Kerr modes with hopping on an open chain of three sites

The a are boson annihilation operators, with no limit on the numbers n = a†a. Enclose the lowest eigenvalue E₀ of
  (a) H = −8a₁†a₁ − 8a₂†a₂ − 4a₃†a₃ + 2a₁†²a₁² + 3a₂†²a₂² + 3a₃†²a₃² − (6a₂†a₁ + a₃†a₂ + 6a₃² + h.c.)
  (b) H = −4a₁†a₁ − 8a₂†a₂ − 4a₃†a₃ + 2a₁†²a₁² + 2a₂†²a₂² + 2a₃†²a₃² − (3a₂†a₁ + 2a₁² + 3a₃†a₂ + 3a₂² + 2a₃² + h.c.)
  (c) H = a₁†a₁ + 4a₂†a₂ + a₃†a₃ + a₁†²a₁² + a₂†²a₂² + a₃†²a₃² − (2a₂†a₁ + 3a₁² + 2a₃†a₂ + 6a₂² + 3a₃² + h.c.)
  (d) H = −2a₁†a₁ + 6a₂†a₂ − 2a₃†a₃ + 3a₁†²a₁² + a₂†²a₂² + 3a₃†²a₃² − (4a₂†a₁ + 6a₁² + 4a₃†a₂ + 12a₂² + 6a₃² + h.c.)

(a) With |A|² = A†A, put each term that changes the n's into a square:
  (3/10)|4a₁ − 5a₂|² = (24/5)a₁†a₁ + (15/2)a₂†a₂ − (6a₂†a₁ + h.c.)
  |a₂ − a₃|² = a₂†a₂ + a₃†a₃ − (a₃†a₂ + h.c.)
  2|−3 + a₃²|² = 18 + 2a₃†²a₃² − (6a₃² + h.c.)
Since a†²a² = n(n − 1), what is left is −18 and a function of each whole number n:
  2n₁(n₁ − 1) − (64/5)n₁ ≥ −136/5, at n₁ = 4
  3n₂(n₂ − 1) − (33/2)n₂ ≥ −63/2, at n₂ = 3
  n₃(n₃ − 1) − 5n₃ ≥ −9, at n₃ = 3
The squares are nonnegative, so adding all this gives E₀ ≥ −857/10 = −85.7.

For an upper bound, take coherent states with α = (1.8, 1.6, 1.6), which replace each a and a† by its α. Then ⟨H⟩ = −8·3.24 − 8·2.56 − 4·2.56 + 2·10.4976 + 3·6.5536 + 3·6.5536 − 12·2.88 − 2·2.56 − 12·2.56 = −66.7232.

Hence −85.7 ≤ E₀ ≤ −66.7232, a gap of 28% of the trial energy's depth below the vacuum (at 0).

(b) Take
  (1/4)|4a₁ − 3a₂|² = 4a₁†a₁ + (9/4)a₂†a₂ − (3a₂†a₁ + h.c.)
  (1/4)|3a₂ − 4a₃|² = (9/4)a₂†a₂ + 4a₃†a₃ − (3a₃†a₂ + h.c.)
  (2/3)|−3 + a₁²|² = 6 + (2/3)a₁†²a₁² − (2a₁² + h.c.)
  (3/4)|−4 + a₂²|² = 12 + (3/4)a₂†²a₂² − (3a₂² + h.c.)
  (2/3)|−3 + a₃²|² = 6 + (2/3)a₃†²a₃² − (2a₃² + h.c.)
What is left is −24 and
  (4/3)n₁(n₁ − 1) − 8n₁ ≥ −16, at n₁ = 3
  (5/4)n₂(n₂ − 1) − (25/2)n₂ ≥ −75/2, at n₂ = 5
  (4/3)n₃(n₃ − 1) − 8n₃ ≥ −16, at n₃ = 3
So E₀ ≥ −187/2 = −93.5.

For an upper bound, take coherent states with α = (1.8, 2.2, 1.8). Then ⟨H⟩ = −4·3.24 − 8·4.84 − 4·3.24 + 2·10.4976 + 2·23.4256 + 2·10.4976 − 6·3.96 − 4·3.24 − 6·3.96 − 6·4.84 − 4·3.24 = −78.2784.

Hence −93.5 ≤ E₀ ≤ −78.2784, a gap of 19% of the trial energy's depth below the vacuum (at 0).

(c) Take
  (1/6)|3a₁ − 4a₂|² = (3/2)a₁†a₁ + (8/3)a₂†a₂ − (2a₂†a₁ + h.c.)
  (1/3)|2a₂ − 3a₃|² = (4/3)a₂†a₂ + 3a₃†a₃ − (2a₃†a₂ + h.c.)
  (1/10)|−10 + 3a₁²|² = 10 + (9/10)a₁†²a₁² − (3a₁² + h.c.)
  |−6 + a₂²|² = 36 + a₂†²a₂² − (6a₂² + h.c.)
  (3/4)|−4 + a₃²|² = 12 + (3/4)a₃†²a₃² − (3a₃² + h.c.)
What is left is −58 and
  (1/10)n₁(n₁ − 1) − (1/2)n₁ ≥ −9/10, at n₁ = 3
  nothing on site 2
  (1/4)n₃(n₃ − 1) − 2n₃ ≥ −5, at n₃ = 4
So E₀ ≥ −639/10 = −63.9.

For an upper bound, take coherent states with α = (2, 2.5, 2). Then ⟨H⟩ = 4 + 4·6.25 + 4 + 16 + 39.0625 + 16 − 4·5 − 6·4 − 4·5 − 12·6.25 − 6·4 = −58.9375.

Hence −63.9 ≤ E₀ ≤ −58.9375, a gap of 8.4% of the trial energy's depth below the vacuum (at 0).

(d) Take
  (1/5)|5a₁ − 4a₂|² = 5a₁†a₁ + (16/5)a₂†a₂ − (4a₂†a₁ + h.c.)
  (2/3)|2a₂ − 3a₃|² = (8/3)a₂†a₂ + 6a₃†a₃ − (4a₃†a₂ + h.c.)
  2|−3 + a₁²|² = 18 + 2a₁†²a₁² − (6a₁² + h.c.)
  |−12 + a₂²|² = 144 + a₂†²a₂² − (12a₂² + h.c.)
  2|−3 + a₃²|² = 18 + 2a₃†²a₃² − (6a₃² + h.c.)
What is left is −180 and
  n₁(n₁ − 1) − 7n₁ ≥ −16, at n₁ = 4
  (2/15)n₂ ≥ 0, at n₂ = 0
  n₃(n₃ − 1) − 8n₃ ≥ −20, at n₃ = 4
So E₀ ≥ −216.

For an upper bound, take coherent states with α = (2, 3.5, 2). Then ⟨H⟩ = −2·4 + 6·12.25 − 2·4 + 3·16 + 150.0625 + 3·16 − 8·7 − 12·4 − 8·7 − 24·12.25 − 12·4 = −198.4375.

Hence −216 ≤ E₀ ≤ −198.4375, a gap of 8.9% of the trial energy's depth below the vacuum (at 0).